Completing the square for a rounded linear potential in five dimensions

(a) A particle in five dimensions has H = −∇² + V with V = 2√(1 + r²) (ħ²/2m = 1). E₀ is its lowest energy with angular momentum ℓ = 3. Bound E₀ from below by factorizing H, and from above by a trial state.
(b) As in (a), with V = 4√(1 + r²).
(c) As in (a), with V = 9√(1 + r²).

Bounds are rounded outwards (lower ones down, upper ones up). Gaps, and the percentages by which bounds miss, come from the rounded numbers as printed.

(a) Writing ψ = r³Yf(r), with Y a spherical harmonic, makes f a radial function in 11 dimensions, with ∇²f = f″ + 10f′/r and weight r¹⁰. Put y = 1/√(1 + r²) ∈ (0, 1], so that y′ = −ry³, r² = 1/y² − 1 and V = 2/y.

For real W(r), integrating ‖f′ + Wf‖² by parts gives H = A†A + U, with A = d/dr + W and U = V + div W − W², where div W = W′ + 10W/r. As A†A ≥ 0, E₀ ≥ inf U, and a number lies under U if the difference can be written with no negative term.

With W = ary, U = 2/y − a² + 10ay + a²y² + ay³, and inf U is largest near a = 1.77. For W = 7ry/4,
  div W = 35y/2 + 7y³/4 and W² = 49/16 − 49y²/16
  U = 2/y − 49/16 + 35y/2 + 49y²/16 + 7y³/4
  y(U − 73/8) = 2 − 195y/16 + 35y²/2 + 49y³/16 + 7y⁴/4 = (7/4)(y² + 7y/8 − 3/8)² + (4473/256)(y − 157/497)² + 41/3976 ≥ 0
so E₀ ≥ 73/8 > 9.12.

With W = r(ay + by²), U = 2/y − a² + (10a − 2ab)y + (a² − b² + 9b)y² + (2ab + a)y³ + (b² + 2b)y⁴, and inf U is largest near a = 2.27 and b = −1.61. For W = r(7y/3 − 5y²/3),
  div W = 70y/3 − 15y² + 7y³/3 − 10y⁴/3 and W² = 49/9 − 70y/9 − 8y²/3 + 70y³/9 − 25y⁴/9
  U = 2/y − 49/9 + 280y/9 − 37y²/3 − 49y³/9 − 5y⁴/9
  y(U − 232/25) = 2 − 3313y/225 + 280y²/9 − 37y³/3 − 49y⁴/9 − 5y⁵/9 = (y − 3/10)²[(1 − y)(265/12 + 19y/3 + 5y²/9) + 22/225] + 37/10000 + 31y/18000 ≥ 0
so E₀ ≥ 232/25 = 9.28.

Upper bound. The mean energy of any trial state is at least E₀. Take f = φ = y^(13/2), so that f′/φ = −13ry²/2. Averaging over the normalized φ², ⟨yⁿ⁺²⟩/⟨yⁿ⟩ = (n + 2)/(n + 13) and ⟨y⟩ = 231π/2048 (a ratio of beta functions), so ⟨1/y⟩ = 693π/512, ⟨y²⟩ = 2/13 and ⟨y⁴⟩ = 8/195. Then
  kinetic = ⟨169y²/4 − 169y⁴/4⟩ = 13/2 − 26/15 = 143/30
  potential = ⟨2/y⟩ = 693π/256
and E₀ ≤ 143/30 + 693π/256 < 13.28.

So 9.28 ≤ E₀ ≤ 13.28, a gap of 53% of the height above the bottom of the well (7.53). Numerically (uncertified) E₀ ≈ 9.529. On the same scale the lower bounds 9.12 and 9.28 miss it by 5.4% and 3.3%, and the upper by 50%. In the numerical state, and for the last W, ⟨A†A⟩ makes up 10% of E₀ − 232/25 and ⟨U − 232/25⟩ the other 90%.

(b) Put y = 1/√(1 + r²) ∈ (0, 1], so that y′ = −ry³, r² = 1/y² − 1 and V = 4/y.

With W = ary, U = 4/y − a² + 10ay + a²y² + ay³, and inf U is largest near a = 2.26. For W = 5ry/2,
  div W = 25y + 5y³/2 and W² = 25/4 − 25y²/4
  U = 4/y − 25/4 + 25y + 25y²/4 + 5y³/2
  y(U − 59/4) = 4 − 21y + 25y² + 25y³/4 + 5y⁴/2 = y(y − 2/5)²(33/4 + 5y/2) + (156/5)(y − 93/260)² + 53/6500 ≥ 0
so E₀ ≥ 59/4 > 14.7.

Upper bound. Take f = φ = y⁷, so that f′/φ = −7ry². Averaging over the normalized φ², ⟨yⁿ⁺²⟩/⟨yⁿ⟩ = (n + 3)/(n + 14) and ⟨y⟩ = 4096/(3003π) (a ratio of beta functions), so ⟨1/y⟩ = 2048/(231π), ⟨y²⟩ = 3/14 and ⟨y⁴⟩ = 15/224. Then
  kinetic = ⟨49y² − 49y⁴⟩ = 21/2 − 105/32 = 231/32
  potential = ⟨4/y⟩ = 8192/(231π)
and E₀ ≤ 231/32 + 8192/(231π) < 18.6.

So 14.7 ≤ E₀ ≤ 18.6, a gap of 34% of the height above the bottom of the well (11.4). Numerically (uncertified) E₀ ≈ 15.42. On the same scale the lower bound misses it by 6.3%, and the upper by 28%. In the numerical state, ⟨A†A⟩ makes up 18% of E₀ − 59/4 and ⟨U − 59/4⟩ the other 82%.

(c) Put y = 1/√(1 + r²) ∈ (0, 1], so that y′ = −ry³, r² = 1/y² − 1 and V = 9/y.

With W = ary, U = 9/y − a² + 10ay + a²y² + ay³, and inf U is largest near a = 3.05. For W = 3ry,
  div W = 30y + 3y³ and W² = 9 − 9y²
  U = 9/y − 9 + 30y + 9y² + 3y³
  y(U − 53/2) = 9 − 71y/2 + 30y² + 9y³ + 3y⁴ = (y − 1/2)²(11 + 12y + 3y²) + (121/4)(y − 5/11)² ≥ 0
so E₀ ≥ 53/2 = 26.5.

With W = r(ay + by²), U = 9/y − a² + (10a − 2ab)y + (a² − b² + 9b)y² + (2ab + a)y³ + (b² + 2b)y⁴, and inf U is largest near a = 4.31 and b = −2.67. For W = r(17y/4 − 5y²/2),
  div W = 85y/2 − 45y²/2 + 17y³/4 − 5y⁴ and W² = 289/16 − 85y/4 − 189y²/16 + 85y³/4 − 25y⁴/4
  U = 9/y − 289/16 + 255y/4 − 171y²/16 − 17y³ + 5y⁴/4
  y(U − 323/12) = 9 − 2159y/48 + 255y²/4 − 171y³/16 − 17y⁴ + 5y⁵/4 = (y − 9/20)²[(1 − y)[y(117/8 − 5y/4) + 12753/320] + 141/32] + (4797/128000 − 14221y/384000) ≥ 0
so E₀ ≥ 323/12 > 26.9.

Upper bound. Take f = φ = y⁸, so that f′/φ = −8ry². Averaging over the normalized φ², ⟨yⁿ⁺²⟩/⟨yⁿ⟩ = (n + 5)/(n + 16) and ⟨y⟩ = 32768/(19305π) (a ratio of beta functions), so ⟨1/y⟩ = 8192/(1287π), ⟨y²⟩ = 5/16 and ⟨y⁴⟩ = 35/288. Then
  kinetic = ⟨64y² − 64y⁴⟩ = 20 − 70/9 = 110/9
  potential = ⟨9/y⟩ = 8192/(143π)
and E₀ ≤ 110/9 + 8192/(143π) < 30.5.

So 26.9 ≤ E₀ ≤ 30.5, a gap of 20% of the height above the bottom of the well (18.4). Numerically (uncertified) E₀ ≈ 27.39. On the same scale the lower bounds 26.5 and 26.9 miss it by 4.8% and 2.7%, and the upper by 17%. In the numerical state, and for the last W, ⟨A†A⟩ makes up 7% of E₀ − 323/12 and ⟨U − 323/12⟩ the other 93%.